Stability against breakup of charges (−1, +2, +2, −2) of masses (3, 1, 1, 1)

Four point charges move in continuous three-dimensional space, with H = Σ pᵢ²/2mᵢ + Σᵢ<ⱼ qᵢqⱼ/rᵢⱼ and ħ = 1. Particles 1 to 4 have charges −1, +2, +2, −2 and masses 3, 1, 1, 1. E is the bottom of the spectrum, at zero total momentum, with identical particles symmetric in space. Labels such as 12 name groups of particles. Is there a bound state, and by how much?

All bounds are rounded outwards (lower ones down, upper ones up), with T and the required −V rounded up. Percentages come from the printed numbers and, except the first trial function's, are rounded down.

By the HVZ theorem the continuum starts at the lowest breakup into two fragments. A trial energy proves binding only against lower bounds on those. A fragment with no attraction counts as 0, and a pair with attraction −g/r and ν = 1/mᵢ + 1/mⱼ has −g²/(2ν). Triples are bounded below by a verified local energy (Barta) or by their pairs. Upper bounds come from Gaussians or from their own breakups. Rounded outwards:
12, 13: g = 2, ν = 4/3, energy −1.5
24, 34: g = 4, ν = 2, energy −4
123: [−1.5025, −1.5000], not shown to be below its pair 12
124, 134: [−4.0095, −4.0000], not shown to be below its pair 24
234: [−4.2208, −4.1920], at least 4.8% below its pair 24

The breakups, up to symmetry, are:
fragments | their charges | energy
12 + 34 | +1, 0 | −5.5
234 + 1 | +2, −1 | [−4.2208, −4.1920]
124 + 3 | −1, +2 | [−4.0095, −4.0000]
123 + 4 | +3, −2 | [−1.5025, −1.5000]
14 + 23 | −3, +4 | 0
The lowest is 12 + 34.

A first trial function is exp(−Σ aᵢⱼrᵢⱼ²), with a₁₂ = a₁₃ = 0.26, a₂₄ = a₃₄ = 0.50 and the rest zero. Its kinetic energy is (3/2)Σaν ≈ (3/2)(2 × 0.26 × 4/3 + 2 × 0.50 × 2) ≈ 4.04. Each ⟨1/r⟩ is √(8/(πΩ)), where Ω is the pair's resistance in a network of conductances aᵢⱼ: Ω₁₂ = Ω₁₃ = 2.581, Ω₁₄ = 2.923, Ω₂₃ = 2.632, Ω₂₄ = Ω₃₄ = 1.658. The potential energy is −4 × 0.9933 + 2 × 0.9334 + 4 × 0.9836 − 8 × 1.239 ≈ −8.08. The total, about −4.04, is 27% short of −5.5000.

Sums of such Gaussians, symmetrized and with every aᵢⱼ locally optimized as a random search adds terms, under a growing cap on their widths, give in ball arithmetic the upper bounds U. Margins are relative, and rounded down.
Gaussians | U | margin below −5.5000 | seconds
1 | −4.76 | −13.5% | 0.02
3 | −5.44 | −1.10% | 0.06
8 | −5.68 | 3.27% | 0.2
20 | −5.7683 | 4.87% | 0.7
60 | −5.7843 | 5.16% | 2.0
200 | −5.7855 | 5.19% | 11

U first passes −5.5000 with eight Gaussians. The system is bound, by at least 0.285. A separate splitting of H into triples gives E ≥ −6.455, so the binding energy is at most 0.955.

In the last trial state (⟨1/r⟩ is rounded so as to raise the energy, and ⟨r⟩ is uncertified):
pairs | qᵢqⱼ | ⟨1/r⟩ | ⟨r⟩ | ⟨r⟩ of the pair alone
12, 13 | −2 | 1.1870 | 1.27 | 1.00
14 | +2 | 0.89583 | 1.46 | –
23 | +4 | 0.79300 | 1.62 | –
24, 34 | −4 | 1.4733 | 1.13 | 0.750
Its potential energy is thus V ≤ −11.570, and its kinetic energy is found to be T ≤ 1.2455/m₁ + 1.5999/m₂ + 1.5999/m₃ + 2.1708/m₄. For other masses the same state, best dilated, gives E ≤ −V²/(4T). That proves binding if it's below each breakup whose fragments don't have opposite charges, since a 1/r tail binds any that do. For example:
change | T | E ≤ | those breakups ≥ | verdict
m₁ × 0.8 | 5.8896 | −5.682 | −5.412 (12 + 34) | bound
m₁ × 1.25 | 5.7028 | −5.868 | −5.579 (12 + 34) | bound
m₂ × 0.8 | 6.1858 | −5.410 | −5.264 (12 + 34) | bound
m₂ × 1.25 | 5.4658 | −6.122 | −5.945 (13 + 24) | bound
m₄ × 0.8 | 6.3285 | −5.288 | −5.056 (12 + 34) | bound
m₄ × 1.25 | 5.3517 | −6.253 | −5.945 (12 + 34) | bound
m₂ and m₃ × 0.8 | 6.5858 | −5.081 | −4.819 (12 + 34) | bound
m₂ and m₃ × 1.25 | 5.1459 | −6.503 | −6.210 (12 + 34) | bound
At the original masses it's enough that −V ≥ 11.283 > √(4 × 5.7858 × 5.5000). The repulsions add up to at most 4.964 and can only raise thresholds, so they could all be 5.7% stronger.

Suppose that only one level of the trial state's symmetry lay below ρ = −5.5000, which isn't proved. With the state's variance of 0.597 and ρ − U ≥ 0.285, Temple's inequality would give E ≥ −5.785589 − 0.597/0.285 ≥ −7.89, no better than −6.455. A further calculation, which weights the residual by the inverse kinetic energy (Lehmann and Goerisch), would give −5.78740. Without the hypothesis, this shows only that some level lies between that value and ρ.